Local energies for the transverse-field Ising model on an open ladder of three rungs

The bonds ⟨ij⟩ are 1–2, 1–3, 2–4, 3–4, 3–5, 4–6, 5–6. With Pauli matrices, H = Σ J ZᵢZⱼ − Σ h Xᵢ. Enclose the lowest eigenvalue E₀ for
  J = −1; h = 1

Bounds are rounded outwards (lower ones down, upper ones up). Percentages come from the rounded numbers as printed.

No off-diagonal element is positive, so by Perron–Frobenius some ground state is nonnegative and has every symmetry. Up to the site permutations (1 5)(2 6) and (1 2)(3 4)(5 6), and flipping all spins, the amplitudes (with their weights) are ψ₁ on ↑↑↑↑↑↑ (2), ψ₂ on ↓↑↑↑↑↑ (8), ψ₃ on ↑↑↓↑↑↑ (4), ψ₄ on ↓↓↑↑↑↑ (4), ψ₅ on ↓↑↓↑↑↑ (8), ψ₆ on ↓↑↑↓↑↑ (8), ψ₇ on ↓↑↑↑↓↑ (4), ψ₈ on ↓↑↑↑↑↓ (4), ψ₉ on ↑↑↓↓↑↑ (2), ψ₁₀ on ↓↓↓↑↑↑ (4), ψ₁₁ on ↓↓↑↑↓↑ (8), ψ₁₂ on ↓↑↓↑↓↑ (2), ψ₁₃ on ↓↑↓↑↑↓ (4), ψ₁₄ on ↓↑↑↓↓↑ (2). The weight w counts the configurations that share an amplitude. H is symmetric for the squared norm Σ wψ², and ⟨H⟩ = Σ wψ(Hψ)/Σ wψ². On the amplitudes, H acts as
  (Hψ)₁ = −7ψ₁ − 4ψ₂ − 2ψ₃
  (Hψ)₂ = −ψ₁ − 3ψ₂ − ψ₄ − ψ₅ − ψ₆ − ψ₇ − ψ₈
  (Hψ)₃ = −ψ₁ − ψ₃ − 2ψ₅ − 2ψ₆ − ψ₉
  (Hψ)₄ = −2ψ₂ − 3ψ₄ − 2ψ₁₀ − 2ψ₁₁
  (Hψ)₅ = −ψ₂ − ψ₃ − ψ₅ − ψ₁₀ − ψ₁₁ − ψ₁₂ − ψ₁₃
  (Hψ)₆ = −ψ₂ − ψ₃ + 3ψ₆ − ψ₁₀ − ψ₁₁ − ψ₁₃ − ψ₁₄
  (Hψ)₇ = −2ψ₂ + ψ₇ − 2ψ₁₁ − ψ₁₂ − ψ₁₄
  (Hψ)₈ = −2ψ₂ + ψ₈ − 2ψ₁₁ − 2ψ₁₃
  (Hψ)₉ = −2ψ₃ + ψ₉ − 4ψ₁₁
  (Hψ)₁₀ = −2ψ₄ − 2ψ₅ − 2ψ₆ − ψ₁₀
  (Hψ)₁₁ = −ψ₄ − ψ₅ − ψ₆ − ψ₇ − ψ₈ − ψ₉ + ψ₁₁
  (Hψ)₁₂ = −4ψ₅ − 2ψ₇ − ψ₁₂
  (Hψ)₁₃ = −2ψ₅ − 2ψ₆ − 2ψ₈ + 3ψ₁₃
  (Hψ)₁₄ = −4ψ₆ − 2ψ₇ + 7ψ₁₄
The row sums are −13, −9, −7, −9, −7, −3, −5, −5, −5, −7, −5, −7, −3, 1, so E₀ ≥ −13 (Gershgorin).

For any positive ψ, the lowest level is a weighted average of the entry-by-entry ratios Hψ/ψ, as the overlap of ψ with that nonnegative ground state shows. So the least ratio is a lower bound (Barta), while ⟨H⟩ is an upper bound. ψ = (6, 2, 2, 2, 1, 1, 1, 1, 1, 1, 1, 1, 1, 1) gives Hψ = (−54, −18, −13, −14, −9, −5, −7, −7, −7, −9, −6, −7, −3, 1), with ratios −9, −9, −6.5, −7, −9, −5, −7, −7, −7, −9, −6, −7, −3, 1. The least gives E₀ ≥ −9, and ⟨H⟩ = (−648 − 288 − 104 − 112 − 72 − 40 − 28 − 28 − 14 − 36 − 48 − 14 − 12 + 2)/(72 + 32 + 16 + 16 + 8 + 8 + 4 + 4 + 2 + 4 + 8 + 2 + 4 + 2) = −103/13 ≤ −7.9230.

ψ = (58, 16, 11, 10, 6, 4, 5, 5, 4, 6, 4, 5, 3, 2) gives Hψ = (−492, −136, −93, −82, −51, −30, −42, −41, −34, −46, −30, −39, −21, −12), with ratios of about −8.48, −8.5, −8.45, −8.2, −8.5, −7.5, −8.4, −8.2, −8.5, −7.67, −7.5, −7.8, −7, −6. The least gives E₀ ≥ −17/2 = −8.5, and ⟨H⟩ = (−57072 − 17408 − 4092 − 3280 − 2448 − 960 − 840 − 820 − 272 − 1104 − 960 − 390 − 252 − 48)/(6728 + 2048 + 484 + 400 + 288 + 128 + 100 + 100 + 32 + 144 + 128 + 50 + 36 + 8) = −4997/593 ≤ −8.4266.

Hence −8.5 ≤ E₀ ≤ −8.4266, a gap of 5.1% of the trial energy's depth below the best unsymmetrized configuration (at −7). Numerically (uncertified) E₀ ≈ −8.4363, so the lower bound has 87% of the slack.